Excited levels of an attractive power law, bounded by tangent power laws

In the continuum in three dimensions, H = −∇² + V(r) (ħ = 1, mass ½), with V(r) = −1/r^(1/3). A level (n,ℓ) has n radial nodes and angular momentum ℓ. Bound (0,5), (1,4), (3,1), (0,6), (1,5), (0,8), (6,0), (2,8) and (0,20), with errors relative to each level's binding energy.

Bounds are rounded outwards (lower ones down, upper ones up). Errors and gaps come from the printed numbers.

Here V′ = 1/(3r^(4/3)) is positive, and V″ = −4/(9r^(7/3)). If V is a convex function of h(r), each tangent c + a h lies below V and bounds every level from below, by min–max. Concavity gives upper bounds. Any contact radius t is valid. The tables round the best t, and give the tangent's a and c, the level in the potential a h, and the bound that results. Errors are measured from the middle of the node count's intervals, in the last table.

For h = −1/r, rV″ + 2V′ = 2/(9r^(4/3)) is positive, so V is convex in h. Then a = t^(2/3)/3 and c = −2/(3t^(1/3)). The Coulomb levels give E ≥ c − 0.25a²/N², with N = n + ℓ + 1. This is best where t³V′ = t^(5/3)/3 equals 2N².
level | N | t | a | c | level of a h | lower | error
(0,5) | 6 | 25 | 2.84996 | −0.227997 | −0.056405 | −0.2845 | 1.0%
(1,4) | 6 | 25 | 2.84996 | −0.227997 | −0.056405 | −0.2845 | 3.0%
(3,1) | 5 | 20 | 2.456 | −0.2456 | −0.0603 | −0.306 | 9.1%
(0,6) | 7 | 30 | 3.2183 | −0.21455 | −0.05284 | −0.2674 | 0.84%
(1,5) | 7 | 30 | 3.2183 | −0.21455 | −0.05284 | −0.2674 | 2.6%
(0,8) | 9 | 41 | 3.9634 | −0.19334 | −0.04848 | −0.2419 | 0.68%
(6,0) | 7 | 30 | 3.218 | −0.2146 | −0.0528 | −0.268 | 13%
(2,8) | 11 | 52 | 4.644 | −0.17861 | −0.04456 | −0.2232 | 2.7%
(0,20) | 21 | 113 | 7.7911 | −0.137895 | −0.034411 | −0.17231 | 0.28%

For h = r², rV″ − V′ = −7/(9r^(4/3)) is negative, so V is concave in h. Then a = 1/(6t^(7/3)) and c = −7/(6t^(1/3)). The oscillator gives E ≤ c + M√a, with M = 4n + 2ℓ + 3. This is best where t³V′ = t^(5/3)/3 equals 0.5M².
level | M | t | a | c | level of a h | upper | error
(0,5) | 13 | 28 | 0.000070008 | −0.38420 | 0.10877 | −0.2754 | 2.2%
(1,4) | 15 | 33 | 0.00004771 | −0.3637 | 0.1036 | −0.260 | 5.8%
(3,1) | 17 | 38 | 0.00003433 | −0.3470 | 0.0996 | −0.247 | 12%
(0,6) | 15 | 33 | 0.000047714 | −0.36373 | 0.10361 | −0.2601 | 1.9%
(1,5) | 17 | 38 | 0.00003433 | −0.3470 | 0.0996 | −0.247 | 5.3%
(0,8) | 19 | 44 | 0.000024385 | −0.33047 | 0.09382 | −0.2366 | 1.5%
(6,0) | 27 | 67 | 9.141×10⁻⁶ | −0.2872 | 0.0816 | −0.205 | 14%
(2,8) | 27 | 67 | 9.141×10⁻⁶ | −0.2872 | 0.0816 | −0.205 | 5.6%
(0,20) | 43 | 116 | 2.540×10⁻⁶ | −0.23922 | 0.06853 | −0.1706 | 0.72%

For h = −1/√r, rV″ + 3V′/2 = 1/(18r^(4/3)) is positive, so V is convex in h. Then a = 2t^(1/6)/3 and c = −1/(3t^(1/3)). By scaling, E ≥ c + ε a^(4/3), where ε is a node-count bound for −∇² − 1/√r.
level | ε | t | a | c | level of a h | lower | error
(0,5) | −0.14131 | 26 | 1.14746 | −0.112518 | −0.169755 | −0.28228 | 0.22%
(1,4) | −0.13769 | 27 | 1.1547 | −0.11111 | −0.16680 | −0.2780 | 0.69%
(3,1) | −0.14402 | 25 | 1.1400 | −0.11400 | −0.17151 | −0.2856 | 1.8%
(0,6) | −0.12774 | 31 | 1.181596 | −0.1061105 | −0.1595704 | −0.26569 | 0.19%
(1,5) | −0.12494 | 32 | 1.1879 | −0.10499 | −0.15718 | −0.2622 | 0.57%
(0,8) | −0.1083 | 42 | 1.24294 | −0.095895 | −0.144731 | −0.24063 | 0.15%
(6,0) | −0.11013 | 40 | 1.2329 | −0.09747 | −0.14559 | −0.2431 | 2.3%
(2,8) | −0.09224 | 55 | 1.3001 | −0.08765 | −0.13088 | −0.2186 | 0.62%
(0,20) | −0.061851 | 114 | 1.468001 | −0.068745 | −0.103193 | −0.17194 | 0.064%

For h = ln r, rV″ + V′ = −1/(9r^(4/3)) is negative, so V is concave in h. Then a = 1/(3t^(1/3)) and c = −(1 + ln(t)/3)/t^(1/3). By scaling, E ≤ c + a[ε − ½ ln a], where ε is a node-count bound for −∇² + ln r.
level | ε | t | a | c | level of a h | upper | error
(0,5) | 2.6727 | 26 | 0.112518 | −0.70415 | 0.42363 | −0.2805 | 0.41%
(1,4) | 2.7416 | 28 | 0.10977 | −0.69510 | 0.42221 | −0.2728 | 1.2%
(3,1) | 2.7456 | 29 | 0.108496 | −0.69082 | 0.41837 | −0.2724 | 2.9%
(0,6) | 2.822 | 31 | 0.1061105 | −0.682713 | 0.418461 | −0.26425 | 0.35%
(1,5) | 2.881 | 34 | 0.102893 | −0.67152 | 0.41343 | −0.2580 | 1.0%
(0,8) | 3.0668 | 42 | 0.09589493 | −0.646108 | 0.406504 | −0.23960 | 0.27%
(6,0) | 3.1792 | 48 | 0.091720 | −0.63023 | 0.40116 | −0.2290 | 3.6%
(2,8) | 3.3385 | 58 | 0.086113 | −0.60800 | 0.39307 | −0.2149 | 1.1%
(0,20) | 3.901 | 114 | 0.068745424 | −0.531828 | 0.360204 | −0.17162 | 0.12%

A validated node count gives the true levels. They are shown with the gap between the best bounds above and the uncertified mean radius:
level | E between | envelope gap | ⟨r⟩
(0,5) | −0.281654 and −0.281653 | 0.63% | 27.0
(1,4) | −0.27611 and −0.27610 | 1.9% | 30.5
(3,1) | −0.28057 and −0.28056 | 4.7% | 32.1
(0,6) | −0.265179 and −0.265178 | 0.54% | 32.2
(1,5) | −0.26071 and −0.26070 | 1.6% | 35.8
(0,8) | −0.240261 and −0.240260 | 0.43% | 42.9
(6,0) | −0.23762 and −0.23761 | 5.9% | 53.8
(2,8) | −0.21725 and −0.21724 | 1.7% | 62.2
(0,20) | −0.171830 and −0.171829 | 0.19% | 115

Of the eight steps between these levels in order of energy, the envelopes prove (1,4) < (0,6), (0,6) < (1,5), (1,5) < (0,8), (6,0) < (2,8) and (2,8) < (0,20). Convexity in −1/r itself (Baumgartner–Grosse–Martin) puts (1,4) above (0,5) and (1,5) above (0,6), in fact by 0.0055 and 0.0045. Concavity in r² puts (1,4) below (0,6), in fact by 0.011.